The order of the low levels of Be₂Li⁹⁺ (isosceles triangle with apex angle 90°, R = 0.8 bohr)

Two electrons move in the continuum around fixed nuclei: Be(1) and Be(2) are each a distance R from Li, at an angle of 90°, where R = 0.8. In atomic units Ĥ = h₁ + h₂ + 1/r₁₂, with h = −∇²/2 − 4/r_Be(1) − 3/r_Li − 4/r_Be(2). Energies omit the nuclear repulsion, 2·12/0.8 + 16/1.1314 ≈ 44.142. The point group is C2v, with Be(1) at (0, 0.57, −0.15), Li at (0, 0, 0.41) and Be(2) at (0, −0.57, −0.15). Levels are numbered 1¹A₁, 2¹A₁, … in each sector. How much of their order can be proved?

Bounds are rounded outwards (lower ones down, upper ones up). Gaps come from the printed numbers.

The states of h below −3.05 are counted by the eigenvalues above 1 of its Birman–Schwinger kernel. Expanding that in 1950 Sturmians, with a bound on the rest, shows that eigenvalue number 29 is at most 0.969, so there are only 28: 12×a₁ + 7×b₂ + 6×b₁ + 3×a₂. Gaussian orbitals |i⟩ approximate those, and 2×b₁ + 4×a₁ + 3×b₂ + a₂ more allow for correlation. Bounds on their residuals prove h ≥ Σ eᵢ|i⟩⟨i| − 3.05(1 − P), where P projects on all 38. These are the main ones used below, with their radius about the centre of charge, their mean inverse distance from each kind of centre (which shows where they sit) and their e:

orbital | √⟨r²⟩ | ⟨1/r_Be(1)⟩ | ⟨1/r_Li⟩ | e
1a₁ | 0.589 | 2.12 | 1.98 | −16.701
1b₂ | 0.693 | 2.61 | 1.28 | −14.734
2a₁ | 0.685 | 1.65 | 2.90 | −12.059
1b₁ | 0.866 | 1.18 | 1.31 | −8.818
3a₁ | 0.92 | 1.41 | 1.15 | −8.043
4a₁ | 1.2 | 1.02 | 0.97 | −7.013
2b₂ | 1.1 | 1.15 | 1.27 | −6.928

Without repulsion a configuration has its bare energy, the sum of its e. A state with an electron outside P is only known to lie above −16.701 − 3.05 = −19.751, a ceiling on every bound from these orbitals. Bazley's projection restores part of the repulsion: by Cauchy–Schwarz, 1/r₁₂ is at least the operator that is (Q r₁₂ Q)⁻¹ on a set Q of configurations and 0 elsewhere, so that replacement lowers every level. Here Q holds all 1444 products, and the true Ĥ in the same space gives upper bounds (24 s). Each gap is relative to the level's distance below the one-electron ion at −16.695.

level | leading configuration (uncertified) | its bare energy | lower | upper | gap
1¹A₁ | (1a₁)² 97% | −16.701 − 16.701 = −33.402 | −31.850 | −31.777 | 0.48%
1³B₂ | 1a₁ 1b₂ over 99% | −16.701 − 14.734 = −31.435 | −30.410 | −30.384 | 0.19%
1¹B₂ | 1a₁ 1b₂ 97% | −16.701 − 14.734 = −31.435 | −29.442 | −29.273 | 1.3%
2¹A₁ | (1b₂)² 77% | −14.734 − 14.734 = −29.468 | −27.985 | −27.880 | 0.94%
1³A₁ | 1a₁ 2a₁ over 99% | −16.701 − 12.059 = −28.760 | −27.581 | −27.551 | 0.28%
3¹A₁ | 1a₁ 2a₁ 78% | −16.701 − 12.059 = −28.760 | −26.892 | −26.685 | 2.1%
2³B₂ | 1b₂ 2a₁ over 99% | −14.734 − 12.059 = −26.793 | −25.699 | −25.667 | 0.36%
2¹B₂ | 1b₂ 2a₁ 95% | −14.734 − 12.059 = −26.793 | −25.299 | −25.164 | 1.6%
1³B₁ | 1a₁ 1b₁ over 99% | −16.701 − 8.818 = −25.519 | −24.446 | −24.417 | 0.38%
1¹B₁ | 1a₁ 1b₁ 98% | −16.701 − 8.818 = −25.519 | −24.270 | −24.198 | 0.96%
2³A₁ | 1a₁ 3a₁ 99% | −16.701 − 8.043 = −24.744 | −23.660 | −23.623 | 0.53%
4¹A₁ | 1a₁ 3a₁ 97% | −16.701 − 8.043 = −24.744 | −23.468 | −23.358 | 1.7%
3³A₁ | 1a₁ 4a₁ 99% | −16.701 − 7.013 = −23.714 | −22.851 | −22.831 | 0.33%
5¹A₁ | 1a₁ 4a₁ 98% | −16.701 − 7.013 = −23.714 | −22.768 | −22.720 | 0.80%
3³B₂ | 1a₁ 2b₂ 98% | −16.701 − 6.928 = −23.629 | −22.653 | −22.611 | 0.71%

The same calculation puts every other level at −22.587 or above, so exactly 8·1 + 7·3 = 29 states lie lower, counting each level's spin and spatial degeneracy. The proved order is 1¹A₁ < 1³B₂ < 1¹B₂ < 2¹A₁ < 1³A₁ < 3¹A₁ < 2³B₂ < 2¹B₂ < 1³B₁ < 1¹B₁ < 2³A₁ < 4¹A₁ < 3³A₁ < 5¹A₁ < 3³B₂.

Separate Temple–Lehmann bounds with correlated Gaussians narrow 1¹A₁ to [−31.7808705, −31.7807703], 1³B₂ to [−30.3857451, −30.3857040], 1¹B₂ to [−29.2831447, −29.2830563], 2¹A₁ to [−27.88627, −27.88601] and 3¹A₁ to [−26.69969, −26.69917].

Where one configuration makes up at least half of both a triplet and a singlet of the same symmetry, the best of these enclosures test Hund's rule. The means are those of the pure configuration in each spin:

configuration | levels | ⟨r₁₂⟩ | ⟨1/r₁₂⟩ | singlet − triplet | lower level
1a₁ 1b₂ | 1³B₂, 1¹B₂ | 1.06, 0.591 | 1.05, 2.30 | [1.1025593, 1.1026888] | triplet
1a₁ 2a₁ | 1³A₁, 3¹A₁ | 0.930, 0.734 | 1.21, 1.93 | [0.85131, 0.88183] | triplet
1b₂ 2a₁ | 2³B₂, 2¹B₂ | 1.02, 0.839 | 1.12, 1.65 | [0.368, 0.535] | triplet
1a₁ 1b₁ | 1³B₁, 1¹B₁ | 1.03, 0.918 | 1.12, 1.39 | [0.147, 0.248] | triplet
1a₁ 3a₁ | 2³A₁, 4¹A₁ | 1.03, 0.968 | 1.15, 1.44 | [0.155, 0.302] | triplet
1a₁ 4a₁ | 3³A₁, 5¹A₁ | 1.28, 1.26 | 0.899, 1.04 | [0.063, 0.131] | triplet